Ising model on the trellis lattice, with J₁, J₂, J₂′, J₄, J₅ and J₆

The infinite trellis lattice has sites (0,0), (0,1), repeated with periods (2,0) and (1,2), with metric R² = x² + 3y². Each site has a spin σ = ±1, and H = Σ J σᵢσⱼ, counting each pair once, with couplings labelled by symmetry class.

class | R² | example | pairs per site
1 | 3 | (0,0) to (0,1) | 1/2
2 | 4 | (1,−1) to (0,0) | 1
2′ | 4 | (0,0) to (2,0) | 1
4 | 12 | (3,−1) to (0,0) | 1
5 | 13 | (0,0) to (1,2) | 2
6 | 16 | (0,0) to (4,0) | 1

Bound the ground-state energy per site, E₀, for (J₁, J₂, J₂′, J₄, J₅, J₆) = (4, 2, −1, −1, −1, 1), (5, 5, −1, −4, 4, 2), (2, 1, −2, 1, 1, 2), (8, 1, 3, −1, −1, 1) and (−5, 4, 3, 1, 1, 1).

With spatial averages C = ⟨σᵢσⱼ⟩, the energy per site is E = (1/2)J₁C₁ + J₂C₂ + J₂′C₂′ + J₄C₄ + 2J₅C₅ + J₆C₆. An inequality that holds in every state of a small cluster can be averaged over all the cluster's symmetry images. That makes it a linear constraint on these moments in any configuration, periodic or not. Below, a, b, c, … are the values on a cluster's sites, in order, and brackets give the classes of their pairs. Each step adds a constraint that the last optimum violates, and minimizes E again. The steps were picked from a wider search, with the final certificate known.

For (4, 2, −1, −1, −1, 1), E = 2C₁ + 2C₂ − C₂′ − C₄ − 2C₅ + C₆. Term by term, E ≥ −9 at the moments (C₁, C₂, C₂′, C₄, C₅, C₆) = (−1, −1, 1, 1, 1, −1).
On the triangle a (1,−1), b (−2,0), c (0,0) [ac in class 2; bc in 2′; ab in 4], ⟨(a−b+c)²⟩ = 3 + 2C₂ − 2C₂′ − 2C₄ ≥ 1, as the sum is odd, so L₁ = 1 + C₂ − C₂′ − C₄ ≥ 0. It was −2 at the last optimum; now linear programming gives E ≥ −7 at (−1, −1, 1, −1, 1, −1).
On the straight row a (−2,0), b (0,0), c (2,0) [ab, bc in 2′; ac in 6], (a−b+c)² ≥ 1 gives L₂ = 1 − 2C₂′ + C₆ ≥ 0. It was −2, but (−1, −1, 0, 0, 1, −1) still reaches −7.
On (1,−2), (0,0), (2,0) [bc in 2′; ab, ac in 5], (b+c−a)² ≥ 1 gives L₃ = 1 + C₂′ − 2C₅ ≥ 0. It was −1; now E ≥ −6 at (−1, −1, 0, 0, 1/2, −1).
On (0,0), (0,1), (1,2) [ab in 1; bc in 2; ac in 5], (a+b+c)² ≥ 1 gives L₄ = 1 + C₁ + C₂ + C₅ ≥ 0. It was −1/2; now E ≥ −11/2 at (−1, −1/2, 0, 1/2, 1/2, −1).
The certificate is E + 11/2 = L₁ + (3/4)L₂ + (3/2)L₃ + L₄ + (1 + C₁) + (1/4)(1 + C₆), in which no term is negative. From above, a search of periodic cells suggests σ = −1 only where 2x − y ≡ 0, 3, 7, 12 mod 16 (8-site cell). Per cell 4 of 4, 6 of 8, 4 of 8, 2 of 8, 4 of 16 and 8 of 8 pairs are antiparallel, which matches the optimum, so E₀ = −11/2.
Relative to the ordering energy (a uniformly random configuration’s energy minus this one’s), 11/2, the gap went 64%, 27%, 27%, 9.1%, 0, and dropping one constraint reopens it to 27% (L₁), 27% (L₂), 27% (L₃) or 9.1% (L₄). For general couplings the multipliers are −J₄ on L₁, (J₂ − 2J₂′ + 3J₄ − 2J₅)/4 on L₂, (J₂ + J₄ − 2J₅)/2 on L₃, J₂ + J₄ on L₄, (J₁ − 2J₂ − 2J₄)/2 on (1 + C₁) and (2J₂′ + 2J₅ + 4J₆ − J₂ − 3J₄)/4 on (1 + C₆). Varying J₂′ alone, the proof holds for −3/2 ≤ J₂′ ≤ 1/2. Below −3/2 the structure is beaten by σ = −1 only where y ≡ 1 mod 2 (2-site cell), with moments (−1, −1, 1, −1, 1, 1).

For (5, 5, −1, −4, 4, 2), E = (5/2)C₁ + 5C₂ − C₂′ − 4C₄ + 8C₅ + 2C₆. With L₁ to L₄, E ≥ −31/2 at (1, −1, −1, 1, −1, −1).
On the sites of L₃, (a+b+c)² ≥ 1 gives L₅ = 1 + C₂′ + 2C₅ ≥ 0. It was −2; now E ≥ −45/4 at (−1/2, 0, 0, 1, −1/2, −1).
On (1,−1), (0,0), (4,0) [ab in 2; ac in 4; bc in 6], (b+c−a)² ≥ 1 gives L₆ = 1 − C₂ − C₄ + C₆ ≥ 0. It was −1; now E ≥ −21/2 at (0, −1/2, 0, 1/2, −1/2, −1).
The certificate is E + 21/2 = (13/4)L₁ + (1/4)L₂ + (5/2)L₄ + (11/4)L₅ + (3/4)L₆ + (1 + C₆). Take σ = −1 only where 2x − 3y ≡ 0, 4, 9, 13 mod 16 (8-site cell). Per cell 2 of 4, 6 of 8, 4 of 8, 2 of 8, 12 of 16 and 8 of 8 pairs are antiparallel, which matches the optimum, so E₀ = −21/2.
Relative to the ordering energy, 21/2, the gap went 48%, 7.1%, 0, and dropping one constraint reopens it to 31% (L₁), 4.8% (L₂), 29% (L₄), 48% (L₅) or 7.1% (L₆). As C₁ = −(1/2)L₁ + L₄ − (1/2)L₅ + (1/2)L₆ − (1/2)(1 + C₆), any configuration within ε of E₀ has −(1/2)ε ≤ C₁ ≤ (2/3)ε.

For (2, 1, −2, 1, 1, 2), E = C₁ + C₂ − 2C₂′ + C₄ + 2C₅ + 2C₆. With L₁ to L₆, E ≥ −9/2 at (−1, 1/2, 0, −1, −1/2, −1).
On the sites of L₆, (a+b+c)² ≥ 1 gives L₇ = 1 + C₂ + C₄ + C₆ ≥ 0. It was −1/2; now E ≥ −21/5 at (−1, 3/5, 1/5, −1, −3/5, −3/5).
On the sites of L₁, (a+b−c)² ≥ 1 gives L₈ = 1 − C₂ − C₂′ + C₄ ≥ 0. It was −4/5; now E ≥ −4 at (−1, 1/2, 0, −1/2, −1/2, −1).
The certificate is E + 4 = (5/4)L₂ + (1/2)L₄ + (3/4)L₅ + (3/4)L₇ + (1/4)L₈ + (1/2)(1 + C₁). Take σ = −1 only where 2x − 3y ≡ 0, 1, 5, 12 mod 16 (8-site cell). Per cell 4 of 4, 2 of 8, 4 of 8, 6 of 8, 12 of 16 and 8 of 8 pairs are antiparallel, which matches the optimum, so E₀ = −4.
Relative to the ordering energy, 4, the gap went 13%, 5.0%, 0, and dropping one constraint reopens it to 50% (L₂), 25% (L₄), 13% (L₅), 13% (L₇) or 5.0% (L₈). The simpler choice of σ = −1 only where x ≡ 0 mod 2 (4-site cell) has moments (1, −1, 1, −1, −1, 1), so the certificate's nonzero term is 1 + C₁ = 2, and it lies (1/2)·2 = 1 above the lower bound.

For (8, 1, 3, −1, −1, 1), E = 4C₁ + C₂ + 3C₂′ − C₄ − 2C₅ + C₆. With L₁ to L₈, E ≥ −8 at (−1, 0, −1, 1, 0, 0).
On the sites of L₂, (a+b+c)² ≥ 1 gives L₉ = 1 + 2C₂′ + C₆ ≥ 0. It was −1; now E ≥ −22/3 at (−1, −1/3, −1/3, 1, 1/3, −1/3).
The certificate is E + 22/3 = (1/3)L₁ + (4/3)L₃ + (2/3)L₄ + L₉ + (10/3)(1 + C₁) + (2/3)(1 − C₄). Take σ = −1 only where x + 3y ≡ 0, 1, 2 mod 6 (12-site cell). Per cell 6 of 6, 8 of 12, 8 of 12, 0 of 12, 8 of 24 and 8 of 12 pairs are antiparallel, which matches the optimum, so E₀ = −22/3.
Relative to the ordering energy, 22/3, the gap went 9.1%, 0, and dropping one constraint reopens it to 36% (L₃), 9.1% (L₄) or 9.1% (L₉). Dropping just L₁ costs nothing. For general couplings the multipliers are (J₂ − 2J₂′ − 2J₅ + 4J₆)/3 on L₁, (J₂ + J₂′ − 2J₅ − 2J₆)/3 on L₃, (2J₂ + 2J₂′ + 2J₅ − 4J₆)/3 on L₄, J₆ on L₉, (3J₁ − 4J₂ − 4J₂′ − 4J₅ + 8J₆)/6 on (1 + C₁) and (2J₂′ + 2J₅ − J₂ − 3J₄ − 4J₆)/3 on (1 − C₄). Varying J₅ alone, the proof holds for −2 ≤ J₅ ≤ −1/2. Below −2 the structure is beaten by σ = −1 only where 2x − y ≡ 0, 3, 7, 12 mod 16 (8-site cell), with moments (−1, −1/2, 0, 1/2, 1/2, −1).

For (−5, 4, 3, 1, 1, 1), E = −(5/2)C₁ + 4C₂ + 3C₂′ + C₄ + 2C₅ + C₆. With L₁ to L₉, E ≥ −19/2 at (1, −1, −1, −1, 0, 1).
On (1,−1), (0,0), (2,0) [ab, ac in 2; bc in 2′], (a+b+c)² ≥ 1 gives L₁₀ = 1 + 2C₂ + C₂′ ≥ 0. It was −2; now E ≥ −63/10 at (1, −1/5, −3/5, −1, −1/5, 1/5).
On the sites of L₁, (a+b+c)² ≥ 1 gives L₁₁ = 1 + C₂ + C₂′ + C₄ ≥ 0. It was −4/5; now E ≥ −37/6 at (1, −1/3, −1/3, −1/3, −1/3, −1/3).
On a (−1,−1), b (1,−1), c (−2,0), d (0,0), e (2,0) [ac, ad, bd, be in 2; ab, cd, de in 2′; ae, bc in 4; ce in 6], ⟨(a+b+c+d+e)²⟩ = 5 + 8C₂ + 6C₂′ + 4C₄ + 2C₆ ≥ 1, so L₁₂ = 2 + 4C₂ + 3C₂′ + 2C₄ + C₆ ≥ 0. It was −4/3; now E ≥ −6 at (1, −1/2, 0, 1/2, −1/2, −1).
The certificate is E + 6 = (2/3)L₁ + L₅ + (1/12)L₉ + (5/6)L₁₂ + (5/2)(1 − C₁) + (1/12)(1 + C₆). Take σ = −1 only where 2x − 3y ≡ 0, 1, 4, 13 mod 16 (8-site cell). Per cell 0 of 4, 6 of 8, 4 of 8, 2 of 8, 12 of 16 and 8 of 8 pairs are antiparallel, which matches the optimum, so E₀ = −6.
Relative to the ordering energy, 6, the gap went 58%, 5.0%, 2.8%, 0, and dropping one constraint reopens it to 17% (L₅) or 2.8% (L₁₂). Dropping just L₁ or L₉ costs nothing. The simpler choice of σ = −1 only where x ≡ 0 mod 2 (4-site cell) has moments (1, −1, 1, −1, −1, 1), so the certificate's nonzero terms are L₉ = 4 and 1 + C₆ = 2, and it lies (1/12)·4 + (1/12)·2 = 1/2 above the lower bound.

The searches whose results were kept took 0.01 s, with candidate clusters and inequalities already listed.